Do 4pσ and 4dσ cross in NaHe¹²⁺?

An electron in ℝ³ has H = −½Δ − 11/r_A − 2/r_B in atomic units, with A and B fixed R apart. In ξ = (r_A+r_B)/R and η = (r_B−r_A)/R, the level 4pσ has axial angular momentum m = 0, 2 nodes in ξ and one node in η, and 4dσ has m = 0, one node in ξ and 2 nodes in η (the names are those of the united atom). Are their energies E(R) ever equal?

Bounds are rounded outwards (lower ones down, upper ones up). The column "apart by at least" and the percentage come from the printed bounds.

4pσ starts from charge 13's 4p as −169/32 − 7.746R². 3sσ and 4pσ never cross, so at large R they end at −121/18 (n = 3 on A) and −121/32 (n = 4 on A), 4pσ with parabolic numbers n₁ = 2, n₂ = 1. There it is about −121/32 − 2/R + 12/(11R²).
4dσ starts from charge 13's 4d as −169/32 − 1.107R². 2sσ, 3pσ and 4dσ never cross, so at large R they end at −121/8 (n = 2 on A), −121/18 (n = 3 on A) and −121/32 (n = 4 on A), 4dσ with parabolic numbers n₁ = 1, n₂ = 2. There it is about −121/32 − 2/R − 12/(11R²).
These series put 4pσ lower at small R and 4dσ lower at large R.

With E = −2p²/R², 2r_Ar_B(H−E) is the sum of X = −∂(ξ²−1)∂ + p²(ξ²−1) − 13Rξ on ξ > 1 and Y = −∂(1−η²)∂ + p²(1−η²) − 9Rη on |η| < 1. 4pσ pairs X's third eigenvalue α with Y's second β, and 4dσ the second with the third. As α + β grows with p and vanishes at the level, a level is above a trial energy exactly when its α + β > 0 there. On Laguerre and Legendre series, X and Y are diagonal plus a sum of squares. Dropping the squares beyond a cut gives exact floors under α and β, and zeroing the coefficients beyond it gives ceilings.
At R = 0.25 and p = 0.41, 4pσ has α ≤ −2.50 and β ≤ 2.43, so α + β ≤ −0.07; 4dσ has α ≥ −6.18 and β ≥ 6.20, so α + β ≥ 0.02. So 4pσ < −2(0.41/0.25)² < 4dσ.
At R = 0.4 and p = 0.66, 4pσ has α ≥ −2.7 and β ≥ 2.8, so α + β ≥ 0.1; 4dσ has α ≤ −6.62 and β ≤ 6.53, so α + β ≤ −0.09. So 4dσ < −2(0.66/0.4)² < 4pσ.
Hence they cross between 0.25 and 0.4. At 0.4, cuts at N Laguerre and L Legendre terms give:
N | L | 4dσ | 4pσ | apart by at least | time
4 | 4 | [−5.73, −5.49] | [−6.09, −5.34] | overlap | 20 ms
5 | 4 | [−5.73, −5.49] | [−5.38, −5.34] | 0.11 | 20 ms
5 | 6 | [−5.511, −5.510] | [−5.344, −5.343] | 0.166 | 10 ms

Bisecting [0.25, 0.4], with cuts that enclose each level to 1/30 of their difference before rounding:
R | 4pσ | 4dσ | lower | N, L (each the larger of the two levels')
0.3 | [−5.424, −5.423] | [−5.403, −5.402] | 4pσ | 7, 6
0.35 | [−5.389, −5.388] | [−5.453, −5.452] | 4dσ | 6, 6
0.32 | [−5.412, −5.411] | [−5.422, −5.421] | 4dσ | 6, 6
0.31 | [−5.4177, −5.4176] | [−5.4118, −5.4117] | 4pσ | 6, 6
0.315 | [−5.4145, −5.4144] | [−5.4166, −5.4165] | 4dσ | 6, 6
0.312 | [−5.4164, −5.4163] | [−5.4137, −5.4136] | 4pσ | 6, 6
0.314 | [−5.41507, −5.41505] | [−5.41556, −5.41554] | 4dσ | 6, 7
0.313 | [−5.4158, −5.4157] | [−5.4146, −5.4145] | 4pσ | 6, 7
A crossing lies in [0.313, 0.314], a range of 0.32%. The product RE falls as R grows, by the virial theorem, so the energy there is between 0.314×(−5.4151)/0.313 ≥ −5.433 and 0.313×(−5.4157)/0.314 ≤ −5.398, using long cuts for 4pσ's floor at 0.314 and its ceiling at 0.313.

There, uncertified, 4pσ has kinetic energy 5.21, ⟨ξ⟩ = 3.57 and ⟨η⟩ = −0.19 in its eigenfunctions of X and Y, and 4dσ has 5.72, 4.56 and −0.14, so the slopes differ by 0.51/0.313 ≈ 1.6. Both have m = 0, yet the non-crossing rule fails, because α is a further conserved quantity: about −2.60 for 4pσ and −6.32 for 4dσ.

Since RE falls, on a stretch [x, y] the difference 4pσ − 4dσ is at least (y × 4pσ's floor at y − x × 4dσ's ceiling at x)/y:
on [0.709, 0.8], (0.709×5.78 − 0.8×4.99)/0.8 ≥ 0.132;
on [0.639, 0.709], (0.639×5.76 − 0.709×5.06)/0.709 ≥ 0.131;
on [0.585, 0.639], (0.585×5.72 − 0.639×5.12)/0.639 ≥ 0.116;
on [0.543, 0.585], (0.543×5.68 − 0.585×5.17)/0.585 ≥ 0.102;
on [0.51, 0.543], (0.51×5.64 − 0.543×5.21)/0.543 ≥ 0.0872;
on [0.484, 0.51], (0.484×5.61 − 0.51×5.24)/0.51 ≥ 0.0840;
on [0.462, 0.484], (0.462×5.58 − 0.484×5.27)/0.484 ≥ 0.0563;
on [0.4, 0.405], (0.4×5.51 − 0.405×5.34)/0.405 ≥ 0.101.
With 4 more such stretches, not shown, that excludes a crossing from 0.4 to 0.8.